Ground state of a quantum tree with five Dirichlet ends

The wires are BE, CD, GH of length 1; AB, AC, EF, HI, IK, AO, BO, HO of length 2; EG, IJ, IL, CO, GO of length 4. On each, the Hamiltonian is −d²/dx². At an end marked O, ψ = 0. At the vertices A to L, ψ is continuous and its outgoing slopes add up to zero. Bound the lowest level λ₁.

Bounds are rounded outwards (lower ones down, upper ones up), and the tabulated energies are rounded up. Gaps come from the printed bounds.

The total length is 39, and cutting CD, EF, HI, IJ, IK or IL would isolate a part from O, so rearrangement onto an interval with one free end gives λ₁ ≥ π²/6084 ≥ 0.00162.

The torsion function w solves −w″ = 1. Its vertex values, named after the vertices, obey Σ(own − neighbour's)/ℓ = Σℓ/2, summed over a vertex's wires, of lengths ℓ:

3A − B − C = 6
−A + 4B − 2E = 5
−2A + 7C − 4D = 14
−2C + 2D = 1
−4B + 7E − 2F − G = 14
−E + F = 2
−E + 6G − 4H = 18
−2G + 4H − I = 5
−2H + 6I − J − 2K − L = 24
−I + J = 8
−I + K = 2
−I + L = 8

So (A, B, C, D, E, F, G, H, I, J, K, L) = (4286, 5354, 5044, 5249, 7540, 8360, 8904, 9626, 18646, 21926, 19466, 21926)/410.

wire | ℓ | w, with x from the first end | maximum | ∫w | ∫w²
AB | 2 | 2143/205 + 472x/205 − x²/2 | 13.06 at B | 24.18 | 293
AC | 2 | 2143/205 + 789x/410 − x²/2 | 12.31 at x = 789/410 | 23.42 | 275
BE | 1 | 2677/205 + 2391x/410 − x²/2 | 754/41 at E | 15.81 | 252
CD | 1 | 2522/205 + x − x²/2 | 12.80 at D | 12.64 | 160
EF | 2 | 754/41 + 2x − x²/2 | 836/41 at F | 39.45 | 779
EG | 4 | 754/41 + 1161x/410 − x²/2 | 22.40 at x = 1161/410 | 85.55 | 1835
GH | 1 | 4452/205 + 927x/410 − x²/2 | 23.48 at H | 22.68 | 515
HI | 2 | 4813/205 + 12x − x²/2 | 45.48 at I | 69.62 | 2504
IJ | 4 | 9323/205 + 4x − x²/2 | 53.48 at J | 203.25 | 10350
IK | 2 | 9323/205 + 2x − x²/2 | 47.48 at K | 93.62 | 4383
IL | 4 | 9323/205 + 4x − x²/2 | 53.48 at L | 203.25 | 10350
AO | 2 | 2143/205 − 1733x/410 − x²/2 | 10.45 at A | 11.12 | 80
BO | 2 | 2677/205 − 2267x/410 − x²/2 | 13.06 at B | 13.73 | 123
CO | 4 | 2522/205 − 441x/410 − x²/2 | 12.30 at C | 29.94 | 276
GO | 4 | 4452/205 − 703x/205 − x²/2 | 21.72 at G | 48.77 | 753
HO | 2 | 4813/205 − 4403x/410 − x²/2 | 23.48 at H | 24.14 | 383

For a positive function, the least value of −w″/w is a lower bound (Barta), so λ₁ ≥ 1/max w ≥ 0.01869. As a trial state, w gives λ₁ ≤ ∫w/∫w² ≈ 921.2/33311, at most 0.02766.

A bound on λ₂ comes from the trace of the Green function. Between vertices it is the inverse R of the conductance matrix, and 615R has the lower triangle

A: 648
B: 282 658
C: 432 188 1108
D: 432 188 1108 1723
E: 240 560 160 160 1000
F: 240 560 160 160 1000 2230
G: 72 168 48 48 300 300 828
H: 48 112 32 32 200 200 552 778
I: 48 112 32 32 200 200 552 778 2008
J: 48 112 32 32 200 200 552 778 2008 4468
K: 48 112 32 32 200 200 552 778 2008 2008 3238
L: 48 112 32 32 200 200 552 778 2008 2008 2008 4468

Setting ψ = 0 at all vertices lowers no level, and reduces Σ1/λₙ by T = Σℓ(Rᵤᵤ + Rᵤᵥ + Rᵥᵥ)/3 = (3176 + 4376 + 2218 + 3939 + 8460 + 8512 + 2158 + 7128 + 33936 + 14508 + 33936 + 1296 + 1316 + 4432 + 3312 + 1556)/1845 = 44753/615. It leaves the lowest levels π²/16 and π²/16. So 1/λ₁ ≤ T + 16/π², or λ₁ ≥ 0.01344, and 1/λ₂ ≤ T + 32/π² − 1/0.02766, or λ₂ ≥ 0.025. That fails to clear 0.02766.

Grounding one more vertex (ψ = 0 there) gives a lowest level of at most λ₂. The new torsion function peaks at 1423/27 for A, 2409/47 for B, 53.12 for C, 53.24 for D, 249/5 for E, 51.65 for F, 39 for G, 30 for H, 15.86 for I, 29.44 for J, 24.04 for K and 29.44 for L. With I grounded it has A = 2351/251, B = 2641/251, C = 2906/251, D = 6063/502, E = 3479/251, F = 3981/251, G = 2313/251, H = 5881/1004, J = 8, K = 2, L = 8 and peaks at F, so Barta gives λ₂ ≥ 0.0630.

With more digits, the energy of w is 921.154/33311.4 ≈ 0.027653, and its variance is 39/33311.4 − 0.027653² ≈ 0.0004061. Temple's bound is 0.027653 − 0.0004061/(0.063 − 0.027653), so λ₁ ≥ 0.01616, no better than Barta's 0.01869. Each further step solves −v″ = w and replaces w by v. The table gives its energy and variance, and Temple's bound both with λ₂ ≥ 0.063 and with λ₂ ≥ 0.092, which an exact count of levels proves.

step | upper | variance | lower, with 0.063 | with 0.092 | smaller gap/upper | time so far
1 | 0.02766 | 0.0004061 | 0.01616 | 0.02134 | 23% | <1 ms
2 | 0.02395 | 1.796×10⁻⁵ | 0.02349 | 0.02368 | 1.1% | 2 ms
3 | 0.0237099 | 1.16×10⁻⁶ | 0.023680 | 0.023692 | 0.075% | 5 ms
4 | 0.0236942 | 7.6×10⁻⁸ | 0.0236922 | 0.0236930 | 0.0051% | 7 ms